Boundary terms in a cluster bound for the site-dependent Hubbard model on the square lattice of staggered dimers at n = 7/8

Spin-½ electrons move on an infinite two-dimensional lattice with sites A and B in each cell. Each cell's bonds, with the far end's cell offset in brackets, are of three types:
  α (dimers): A–B, with t = 1
  β (between dimers): B–A(1,0), B–A(0,1), with t = 0.7
  γ (between dimers): B–A(1,1), with t = 0.7
Each site has four bonds.

  H = −Σ_bonds t T_ij + Σ_sites U d_i,

with T_ij = Σ_σ (c†_iσ c_jσ + h.c.), n_i = n_i↑ + n_i↓ and d_i = n_i↑ n_i↓. Here U = 4 on A; U = −2 on B. There are n = 7/8 electrons per site, or 7/4 per cell, and e is the ground-state energy per site.

Take the cluster A00 B00 A01 B01 A10 A11, with sites numbered 1 to 6 in that order. Sites are named by position, so B10 is site B of cell (1,0). Which equalities between the means of equivalent operators raise its lower bound on e most, once the weights of H's own terms are optimized?

Bounds are rounded outwards (lower ones down, upper ones up). Gaps and percentages come from the printed numbers.

Averaging a ground state over the lattice's symmetries keeps its energy and gives equivalent terms equal means. So if a cluster operator h has the same total coefficient, for each type of term, as one cell of H − μ Σ n_i, then 2e − 1.75μ = ⟨h⟩, which is at least the lowest level λ of h over all sectors of particle number and Sᶻ. Each bound has its own best μ, and a cluster's means refer to a mixture of the lowest states of h with the right density. The cluster has the bonds α 12 34, β 23 25 46, γ 26. Equal weights give
  h = −0.5(T_12 + T_34) − (7/15)(T_23 + T_25 + T_46) − 0.7 T_26 + (d_1 + d_3 + d_5 + d_6) − (d_2 + d_4) − μ[0.25(n_1 + n_3 + n_5 + n_6) + 0.5(n_2 + n_4)],
and e ≥ −1.9924 at μ ≈ −0.20. The largest sector has 400 states. Some of the means that should agree are (uncertified)
  d_2 0.485, d_4 0.681;
  T_12 1.025, T_34 1.105;
  T_23 0.548, T_25 0.966, T_46 0.827;
  n_1 0.210, n_3 0.271, n_5 0.187, n_6 0.332;
  n_2 1.366, n_4 1.634.
The optimized weights, at μ = −0.14, round to
  h = −0.73 T_12 − 0.27 T_34 − 0.78 T_23 − 0.54 T_25 − 0.08 T_46 − 0.7 T_26 + 1.26 d_1 + 1.36 d_3 + 0.36 d_5 + 1.02 d_6 − 1.79 d_2 − 0.21 d_4 − 0.07 n_1 + 0.35 n_3 − 0.04 n_5 − 0.1 n_6 + 0.01 n_2 + 0.13 n_4.
With 0, 1, 2, … electrons the lowest levels are about 0.00, −1.37, −3.39, −3.45, −3.561, −3.561, −3.547, −3.31, −2.86, −2.12, −1.06, 0.57, 2.56. The proved minimum gives e ≥ [−3.5614 − 0.14 × 1.75]/2 = −1.9032. A separate certificate, not shown, has less rounded coefficients, and its own minimum over all particle numbers gives −1.9031.

Upper bounds come from trial states. Uncorrelated sites, filled at random so as to minimize just the on-site terms, have energy −0.875. A BCS state (on-site pair amplitudes up to 0.24) gives e ≤ −1.5514. Separate strips holding 7/8 of the bonds, in matrix-product states of bond dimension 50, give e ≤ −1.4932. A gap is the distance from a lower bound to −1.5514, relative to the energy −0.875 + 1.5514 = 0.6764 gained over the uncorrelated sites.

If operators F and G are equivalent in the lattice, a multiple of F − G may be added to h, and the best one forces ⟨F⟩ = ⟨G⟩. We write P_ij = c†_i↑ c†_i↓ c_j↓ c_j↑ + h.c., X_ij = Σ_σ (c†_iσ c_jσ + h.c.) n_i,−σ, Y_ij = Σ_σ (c†_iσ c_jσ + h.c.)(n_i,−σ − n_j,−σ)² and R_kij = c†_k↑ c†_k↓ (c_i↓ c_j↑ + c_j↓ c_i↑) + h.c. For the five types of operator whose means disagree most, among simple ones on up to three orbitals, imposing just the most violated relation gives
  n_2 T_36 − n_2 T_56, with mean 0.872: e ≥ −1.8682;
  n_4 T_36 − n_2 T_13, with mean 0.802: e ≥ −1.8483;
  T_36 − T_56, with mean 0.591: e ≥ −1.8657;
  d_2 T_36 − d_2 T_56, with mean 0.331: e ≥ −1.8742;
  d_4 T_36 − d_2 T_13, with mean 0.304: e ≥ −1.8599.
Each step below makes such trials and keeps the best, reoptimizing all coefficients. An arrow is a translation, and ~ another symmetry.
step | F | G | their sites | ⟨F⟩, ⟨G⟩ before | both after | lower bound | its rise as a share of the starting gap
1 | n_4 T_36 | n_2 T_13 | B01 A01 A11 ~ B00 A00 A01 | 0.574, −0.228 | 0.334 | −1.8483 | 16%
2 | T_36 | T_56 | A01 A11 ~ A10 A11 | 0.435, 0.046 | 0.364 | −1.8348 | 3.8%
3 | d_2 T_13 | d_2 T_15 | B00 A00 A01 ~ B00 A00 A10 | 0.040, −0.121 | −0.010 | −1.8280 | 1.9%
4 | n_5 T_36 | n_3 T_56 | A10 A01 A11 ~ A01 A10 A11 | 0.222, 0.143 | 0.159 | −1.8253 | 0.8%
5 | n_3 n_4 | n_1 n_2 | A01 B01 → A00 B00 | 0.429, 0.362 | 0.405 | −1.8207 | 1.3%
6 | T_56 | T_13 | A10 A11 → A00 A01 | 0.308, 0.254 | 0.297 | −1.8189 | 0.5%
7 | R_215 | R_213 | B00 A00 A10 ~ B00 A00 A01 | 0.319, 0.223 | 0.260 | −1.8172 | 0.5%
8 | P_12 | P_34 | A00 B00 → A01 B01 | 0.135, 0.094 | 0.112 | −1.8157 | 0.4%
9 | Y_36 | Y_13 | A01 A11 ~ A00 A01 | 0.116, 0.076 | 0.103 | −1.8138 | 0.5%
10 | P_25 | P_46 | B00 A10 → B01 A11 | 0.105, 0.042 | 0.066 | −1.8124 | 0.4%
11 | R_123 | R_125 | A00 B00 A01 ~ A00 B00 A10 | 0.080, 0.026 | 0.055 | −1.8114 | 0.3%
12 | n_4 n_6 | n_2 n_5 | B01 A11 → B00 A10 | 0.480, 0.435 | 0.468 | −1.8106 | 0.2%
13 | X_63 | X_65 | A11 A01 ~ A11 A10 | 0.067, 0.036 | 0.058 | −1.8099 | 0.2%
14 | Y_34 | Y_12 | A01 B01 → A00 B00 | 0.774, 0.745 | 0.756 | −1.8096 | 0.1%
15 | X_46 | X_23 | B01 A11 ~ B00 A01 | 0.528, 0.499 | 0.508 | −1.8091 | 0.1%

Optimizing the weights of H's terms imposes 11 relations and gives −1.9031. Whole families, with S_i the spin at i and S_ij = ½ c†_i σ c_j + h.c. (σ being the Pauli matrices), add to that:
family | more relations | lower bound | share of that gap closed
+ n_k T_ij | 15 | −1.8258 | 22%
+ T_ij | 3 | −1.8275 | 21%
+ d_k T_ij | 15 | −1.8449 | 17%
+ S_k·S_ij | 15 | −1.8499 | 15%
+ X_ij | 13 | −1.8722 | 8.8%
+ R_kij | 15 | −1.8784 | 7.0%
+ n_k S_i·S_j | 15 | −1.8812 | 6.2%
+ Y_ij | 6 | −1.8843 | 5.3%
+ P_ij | 6 | −1.8895 | 3.9%
+ S_i·S_j | 6 | −1.8910 | 3.4%
+ n_i d_j | 13 | −1.8983 | 1.4%
+ d_k S_i·S_j | 15 | −1.9002 | 0.8%
+ n_i n_j | 6 | −1.9006 | 0.7%
+ d_i d_j | 6 | −1.9011 | 0.6%
+ n_k n_i n_j | 4 | −1.9015 | 0.5%
+ the families on up to two orbitals together | 59 | −1.8073 | 27%
The first eight families' largest mismatches at the optimized weights are n_2 T_36 0.571 against n_2 T_56 −0.301; T_36 0.529 against T_56 −0.062; d_2 T_36 0.156 against d_2 T_56 −0.175; S_1·S_23 −0.007 against S_3·S_46 −0.139; X_36 0.075 against X_56 0.012; R_623 0.103 against R_625 −0.003; n_2 S_5·S_6 −0.007 against n_2 S_3·S_6 −0.039; Y_36 0.142 against Y_56 0.016.
The last row took 4 s from a warm start, and the 15 chosen relations reach 98% of its gain over their starting point.

The gap 0.2559 of the best bound splits among the terms of H by the difference of their uncertified means:
term | coefficient per site | mean in the bound | in the best trial state | part of the gap
d_i on A | 2 | 0.021 | 0.023 | 0.004
d_i on B | −1 | 0.493 | 0.583 | −0.090
T_ij on α bonds | −0.5 | 1.027 | 0.870 | 0.079
T_ij on β bonds | −0.7 | 0.757 | 0.553 | 0.143
T_ij on γ bonds | −0.35 | 0.896 | 0.553 | 0.120

Result: −1.8073 ≤ e ≤ −1.5514, a gap of 38%. The lower bound comes from adding the families on up to two orbitals together, by a separate certificate that is not shown.